A ferromagnet with one antiferromagnetic bond on a graph of seven sites and nine bonds

For spins ½, Dᵢⱼ = 1/4 − Sᵢ·Sⱼ projects a pair on its singlet. Up to which K is the polarized state, of energy 0, a ground state?
  (a) H = 2D₁₂ + D₁₃ + 4D₂₄ + D₃₅ + 2D₃₇ + 2D₄₅ + 2D₄₇ + 4D₆₇ − K·D₃₆
  (b) H = D₁₂ + 3D₁₃ + 2D₂₄ + 2D₃₅ + 2D₃₆ + 2D₃₇ + 3D₄₅ + 3D₆₇ − K·D₄₇
  (c) H = 4D₁₂ + 4D₁₃ + 4D₃₅ + 2D₃₆ + 3D₃₇ + 2D₄₅ + 3D₄₇ + 2D₆₇ − K·D₂₄
  (d) H = D₁₂ + D₁₃ + D₂₄ + D₃₅ + D₃₆ + D₃₇ + D₄₇ + 2D₆₇ − K·D₄₅

Bounds are rounded outwards (lower ones down, upper ones up).

(a) By the octopus inequality of Caputo, Liggett and Richthammer, a star of positive couplings obeys Σᵢ JᵢDₖᵢ ≥ Σ JᵢJⱼDᵢⱼ/ΣJ, summed over the pairs of its ends, just as a star of conductances equals a mesh. Remove sites 1, 2, 5, 4 and 7 in turn:
  2D₁₂ + D₁₃ ≥ (2/3)D₂₃
  (2/3)D₂₃ + 4D₂₄ ≥ (4/7)D₃₄
  D₃₅ + 2D₄₅ ≥ (2/3)D₃₄, making (26/21)D₃₄
  (26/21)D₃₄ + 2D₄₇ ≥ (13/17)D₃₇, making (47/17)D₃₇
  (47/17)D₃₇ + 4D₆₇ ≥ (188/115)D₃₆
So H ≥ (188/115 − K)D₃₆, whatever the number of flipped spins.

One flipped spin with amplitudes cᵢ has 2⟨ψ|Dᵢⱼ|ψ⟩ = (cᵢ − cⱼ)². Take the network's voltages, in reverse order: c₃ = 115, c₆ = 0,
  c₇ = (47c₃ + 68c₆)/115 = 47
  c₄ = (21c₇ + 13c₃)/34 = 73
  c₅ = (c₃ + 2c₄)/3 = 87
  c₂ = (6c₄ + c₃)/7 = 79
  c₁ = (2c₂ + c₃)/3 = 91
Then 2⟨ψ|H|ψ⟩ = 2·12² + 24² + 4·6² + 28² + 2·68² + 2·14² + 2·26² + 4·47² − 115²K = 21620 − 13225K. The threshold is exactly K = 188/115 ≈ 1.6348.

Subtracting the mean of c leaves this unchanged, and makes the squared norm 42854 − 492²/7 = 57914/7. At K = 2, then, the ground-state energy is at least 188/115 − 2 = −42/115 ≥ −0.3653 and at most (21620 − 26450)/(2·(57914/7)) = −735/2518 ≤ −0.2918. Numerically (uncertified) it is −0.304.

(b) Remove sites 1, 2, 5, 6 and 3 in turn:
  D₁₂ + 3D₁₃ ≥ (3/4)D₂₃
  (3/4)D₂₃ + 2D₂₄ ≥ (6/11)D₃₄
  2D₃₅ + 3D₄₅ ≥ (6/5)D₃₄, making (96/55)D₃₄
  2D₃₆ + 3D₆₇ ≥ (6/5)D₃₇, making (16/5)D₃₇
  (96/55)D₃₄ + (16/5)D₃₇ ≥ (96/85)D₄₇
So H ≥ (96/85 − K)D₄₇.

The voltages are c₄ = 85, c₇ = 0,
  c₃ = (11c₇ + 6c₄)/17 = 30
  c₆ = (2c₃ + 3c₇)/5 = 12
  c₅ = (2c₃ + 3c₄)/5 = 63
  c₂ = (8c₄ + 3c₃)/11 = 70
  c₁ = (c₂ + 3c₃)/4 = 40
Then 2⟨ψ|H|ψ⟩ = 30² + 3·10² + 2·15² + 2·33² + 2·18² + 2·30² + 3·22² + 3·12² − 85²K = 8160 − 7225K. The threshold is exactly K = 96/85 ≈ 1.1294.

The squared norm becomes 18738 − 300²/7 = 41166/7. At K = 2, then, the ground-state energy is at least 96/85 − 2 = −74/85 ≥ −0.8706 and at most (8160 − 14450)/(2·(41166/7)) ≤ −0.5347. Numerically it is −0.585.

(c) Remove sites 1, 5, 6, 7 and 3 in turn:
  4D₁₂ + 4D₁₃ ≥ 2D₂₃
  4D₃₅ + 2D₄₅ ≥ (4/3)D₃₄
  2D₃₆ + 2D₆₇ ≥ D₃₇, making 4D₃₇
  4D₃₇ + 3D₄₇ ≥ (12/7)D₃₄, making (64/21)D₃₄
  2D₂₃ + (64/21)D₃₄ ≥ (64/53)D₂₄
So H ≥ (64/53 − K)D₂₄.

The voltages are c₂ = 106, c₄ = 0,
  c₃ = (21c₂ + 32c₄)/53 = 42
  c₇ = (4c₃ + 3c₄)/7 = 24
  c₆ = (c₃ + c₇)/2 = 33
  c₅ = (2c₃ + c₄)/3 = 28
  c₁ = (c₂ + c₃)/2 = 74
Then 2⟨ψ|H|ψ⟩ = 4·32² + 4·32² + 4·14² + 2·9² + 3·18² + 2·28² + 3·24² + 2·9² − 106²K = 13568 − 11236K. The threshold is exactly K = 64/53 ≈ 1.2075.

The squared norm becomes 20925 − 307²/7 = 52226/7. At K = 2, then, the ground-state energy is at least 64/53 − 2 = −42/53 ≥ −0.7925 and at most (13568 − 22472)/(2·(52226/7)) ≤ −0.5967. Numerically it is −0.625.

(d) Remove sites 1, 2, 6, 7 and 3 in turn:
  D₁₂ + D₁₃ ≥ (1/2)D₂₃
  (1/2)D₂₃ + D₂₄ ≥ (1/3)D₃₄
  D₃₆ + 2D₆₇ ≥ (2/3)D₃₇, making (5/3)D₃₇
  (5/3)D₃₇ + D₄₇ ≥ (5/8)D₃₄, making (23/24)D₃₄
  (23/24)D₃₄ + D₃₅ ≥ (23/47)D₄₅
So H ≥ (23/47 − K)D₄₅.

The voltages are c₄ = 47, c₅ = 0,
  c₃ = (24c₅ + 23c₄)/47 = 23
  c₇ = (5c₃ + 3c₄)/8 = 32
  c₆ = (c₃ + 2c₇)/3 = 29
  c₂ = (2c₄ + c₃)/3 = 39
  c₁ = (c₂ + c₃)/2 = 31
Then 2⟨ψ|H|ψ⟩ = 8² + 8² + 8² + 23² + 6² + 9² + 15² + 2·3² − 47²K = 1081 − 2209K. The threshold is exactly K = 23/47 ≈ 0.4894.

The squared norm becomes 7085 − 201²/7 = 9194/7. At K = 1, then, the ground-state energy is at least 23/47 − 1 = −24/47 ≥ −0.5107 and at most (1081 − 2209)/(2·(9194/7)) = −1974/4597 ≤ −0.4294. Numerically it is −0.449.